Two equal rooms joined by one door

The hard box 0 < x < 16, 0 < y < 5 has a thin hard wall at x = 8, open for 0 < y < 3. Bound the lowest levels of the continuum −∇².

Bounds, including those on the lowest level's shift, are rounded outwards (lower ones down, upper ones up). Gaps and the shift come from the printed numbers.

Without the wall, the first levels are 281π²/6400 = 0.4333 and 89π²/1600 = 0.5490. With the door shut, the first is 89π²/1600 = 0.5490. At energy E, the mode sin qy with q = mπ/5 has κ = √(q² − E), and with unit value at the wall and zero at both ends, its slope drops there by D = 2κ coth 8κ.

Weinstein's method lowers the levels by relaxing ψ = 0 on the wall to the single condition ∫gψ dy = 0. Take g = 6 on (3, 3.25) and 1 on (3.25, 5), so that G = ∫g sin qy dy = [6 cos(3q) − 5 cos(13q/4) − cos(5q)]/q. At E = 0.506:

m | κ | D | G | G²/D ≤
1 | 0.33349i | −1.3012 | 2.2534 | −3.902
2 | 1.036 | 2.072 | −2.320 | 2.598
3 | 1.7456 | 3.491 | 0.486 | 0.068
4 | 2.4105 | 4.821 | 0.955 | 0.190
5 | 3.060 | 6.120 | −0.466 | 0.036
6 | 3.702 | 7.404 | −1.035 | 0.145
7 | 4.3403 | 8.681 | 1.509 | 0.263
8 | 4.976 | 9.952 | −0.360 | 0.014
9 | 5.610 | 11.22 | −0.939 | 0.079
10 | 6.243 | 12.49 | 0.796 | 0.051

The later terms add at most 0.416, for a total of at most −0.042. A negative total means that the constraint removes the one level below E, so λ₁ ≥ 0.506. From above, let ψ solve −∇²ψ = Eψ in each room. Across the door it is piecewise linear, with 0 at the ends and 6 at 1.5 and 5 at 2.5. Its transform is F = [5 sin(3q/2) + 9 sin(5q/2) − 10 sin(3q)]/q². At E = 0.513:

m | κ | D | F | F²D ≤
1 | 0.34383i | −1.668 | 8.953 | −133.7
2 | 1.0325 | 2.065 | 6.734 | 93.7
3 | 1.7436 | 3.487 | −0.444 | 0.7
4 | 2.409 | 4.818 | −1.971 | 18.8
5 | 3.059 | 6.118 | 0.405 | 1.1
6 | 3.701 | 7.402 | 0.462 | 1.6
7 | 4.3395 | 8.679 | −0.689 | 4.2
8 | 4.9753 | 9.951 | −0.044 | 0.1
9 | 5.609 | 11.22 | 0.705 | 5.6
11 | 6.874 | 13.75 | −0.472 | 3.1

The modes that the table skips have F = 0. The later terms add at most 2.3, for a total of at most −2.5. This has the sign of ∫|∇ψ|² − Eψ², so λ₁ ≤ 0.513. With several functions of each kind the sums become matrices, whose negative eigenvalues count the levels. The first row below starts afresh, with a constant g on each piece of wall and a single hat function in each door, and later rows subdivide these, most finely near the wall's tips. Levels that the first row already fixes to within 0.05% are left out.

functions g, ψ | λ₁ | λ₃ | λ₅ | λ₁'s gap/shift | time
1, 1 | 0.495 to 0.521 | 0.825 to 0.894 | 1.409 to 1.474 | 65% | 70 ms
4, 3 | 0.5076 to 0.5111 | 0.8558 to 0.8656 | 1.437 to 1.450 | 8.8% | 0.1 s
7, 7 | 0.50874 to 0.50956 | 0.8586 to 0.8610 | 1.439 to 1.443 | 2.1% | 0.2 s
14, 15 | 0.509063 to 0.509135 | 0.8594 to 0.8597 | 1.440 to 1.441 | 0.18% | 0.3 s

The shift of λ₁ from the shut room is 0.03986 to 0.03994, and the table divides by the first. This shift is also the splitting from the lowest odd state, since that ignores the door.